The Neumann gap of a polyomino of 26 squares

· · · · · · · A · · · · ·
· · · · · · · B · C · · ·
· · D · · · E F G H I J K
L M N O P Q R · S T U V ·
· · · · · W X Y Z · · · ·

With ∂ψ/∂n = 0 on the boundary of these 26 unit squares, the continuum −∇² has λ₁ = 0. Bound λ₂. How good are the upper bounds from its area and moments?

Bounds are rounded outwards (lower ones down, upper ones up). Widths and ratios come from the printed bounds.

Let m be the mean of ψ on a square. Over adjacent pairs, Σ(m − m′)² ≤ ∫|∇ψ|², and the variance within the squares is at most ∫|∇ψ|²/π². Adding the variances between and within them gives 1/λ₂ ≤ 1/a + 1/π², where a is the gap of the squares' graph Laplacian.

Dropping GS, HT, IU, JV and QW leaves a tree. Join every pair of squares by its path. By Cauchy–Schwarz, 26/a is at most the largest total length of the paths through one link.

link | smaller side | sizes | each side's summed distances to it | total length
ER | ABCEFGHIJK | 10, 16 | 30, 56 | 10×16 + 16×30 + 10×56 = 1200
EF | ABCFGHIJK | 9, 17 | 21, 72 | 9×17 + 17×21 + 9×72 = 1158
RX | STUVWXYZ | 8, 18 | 22, 66 | 8×18 + 18×22 + 8×66 = 1068
QR | DLMNOPQ | 7, 19 | 19, 70 | 7×19 + 19×19 + 7×70 = 984
XY | STUVYZ | 6, 20 | 15, 85 | 6×20 + 20×15 + 6×85 = 930
PQ | DLMNOP | 6, 20 | 13, 89 | 6×20 + 20×13 + 6×89 = 914
FG | CGHIJK | 6, 20 | 12, 92 | 6×20 + 20×12 + 6×92 = 912
YZ | STUVZ | 5, 21 | 10, 105 | 5×21 + 21×10 + 5×105 = 840
OP | DLMNO | 5, 21 | 8, 109 | 5×21 + 21×8 + 5×109 = 818
GH | CHIJK | 5, 21 | 7, 112 | 5×21 + 21×7 + 5×112 = 812
SZ | STUV | 4, 22 | 6, 126 | 4×22 + 22×6 + 4×126 = 724
NO | DLMN | 4, 22 | 4, 130 | 4×22 + 22×4 + 4×130 = 696
ST | TUV | 3, 23 | 3, 148 | 3×23 + 23×3 + 3×148 = 582
HI | IJK | 3, 23 | 3, 134 | 3×23 + 23×3 + 3×134 = 540
TU | UV | 2, 24 | 1, 171 | 2×24 + 24×1 + 2×171 = 414
IJ | JK | 2, 24 | 1, 157 | 2×24 + 24×1 + 2×157 = 386
MN | LM | 2, 24 | 1, 153 | 2×24 + 24×1 + 2×153 = 378
BF | AB | 2, 24 | 1, 107 | 2×24 + 24×1 + 2×107 = 286
UV | V | 1, 25 | 0, 195 | 25 + 195 = 220
JK | K | 1, 25 | 0, 181 | 25 + 181 = 206
LM | L | 1, 25 | 0, 177 | 25 + 177 = 202
DN | D | 1, 25 | 0, 155 | 25 + 155 = 180
CH | C | 1, 25 | 0, 139 | 25 + 139 = 164
AB | A | 1, 25 | 0, 131 | 25 + 131 = 156
WX | W | 1, 25 | 0, 105 | 25 + 105 = 130

So a ≥ 13/600 and λ₂ ≥ 0.0216. The full Laplacian has the diagonal (1, 2, 1, 1, 2, 3, 3, 4, 3, 3, 1, 1, 2, 3, 2, 2, 3, 3, 3, 3, 3, 2, 2, 3, 2, 2). With 0.0489 taken off it, the pivots are 0.951, 0.900, 0.951, 0.951, 1.95, 1.33, 2.20, 2.44, 2.54, 2.56, 0.560, 0.951, 0.900, 0.788, 0.682, 0.486, 0.892, 1.04, 2.35, 1.80, 1.57, 0.096, −0.943, 8.61, 1.83, 0.0063. Only W's is negative, so a > 0.0489 and λ₂ ≥ 0.0486. From above, try a bilinear ψ with these corner values:

  ·   ·   ·   ·   ·   ·   ·  −5  −5   ·   ·   ·   ·   ·
  ·   ·   ·   ·   ·   ·   ·  −5  −5  −9  −9   ·   ·   ·
  ·   ·  19  20   ·   ·  −2  −3  −5  −8  −9 −10 −11 −11
 23  22  20  18  12   6   0  −2  −6  −7  −9 −10 −11 −11
 23  22  20  17  12   5   1  −1  −5  −6  −9 −10 −11   ·
  ·   ·   ·   ·   ·   2   1  −1  −4  −5   ·   ·   ·   ·

Summed from A to Z, ∫|∇ψ|² = (0 + 16 + 4 + 12 + 28 + 58 + 28 + 16 + 6 + 6 + 0 + 6 + 24 + 40 + 184 + 256 + 154 + 30 + 12 + 40 + 6 + 6 + 60 + 24 + 76 + 12)/6 = 184, ∫ψ² = (900 + 736 + 2758 + 13344 + 124 + 604 + 1534 + 2458 + 3252 + 3972 + 4356 + 18228 + 15888 + 12676 + 7924 + 2884 + 400 + 24 + 1302 + 2182 + 3252 + 3972 + 210 + 12 + 310 + 906)/36 = 8684/3 and ∫ψ = −3/2. Without its mean, ψ gives λ₂ ≤ 0.0636. On triangles of diameter h, Crouzeix–Raviart elements with Liu's correction, and conforming linear ones, give these lower and upper bounds:

h | edges | lower | upper | width/upper | time
1 | 178 | 0.0528 | 0.0629 | 16% | 20 ms
1/2 | 668 | 0.0554 | 0.0596 | 7.0% | 20 ms
1/4 | 2584 | 0.0566 | 0.0583 | 2.9% | 70 ms
1/8 | 10160 | 0.05709 | 0.05775 | 1.1% | 0.5 s (also bounding λ₃ to λ₆)

From the picture's lower left corner, the centroid is (93/13, 25/13), the variances of x and y are 5071/507 and 517/507, and their covariance is 489/676. So x, less its mean, gives λ₂ ≤ 0.1000, which is 1.7 times the table's 0.05775. The disc of equal area (Szegő–Weinberger) gives 1.8412²π/26 ≤ 0.410, or 7.1 times.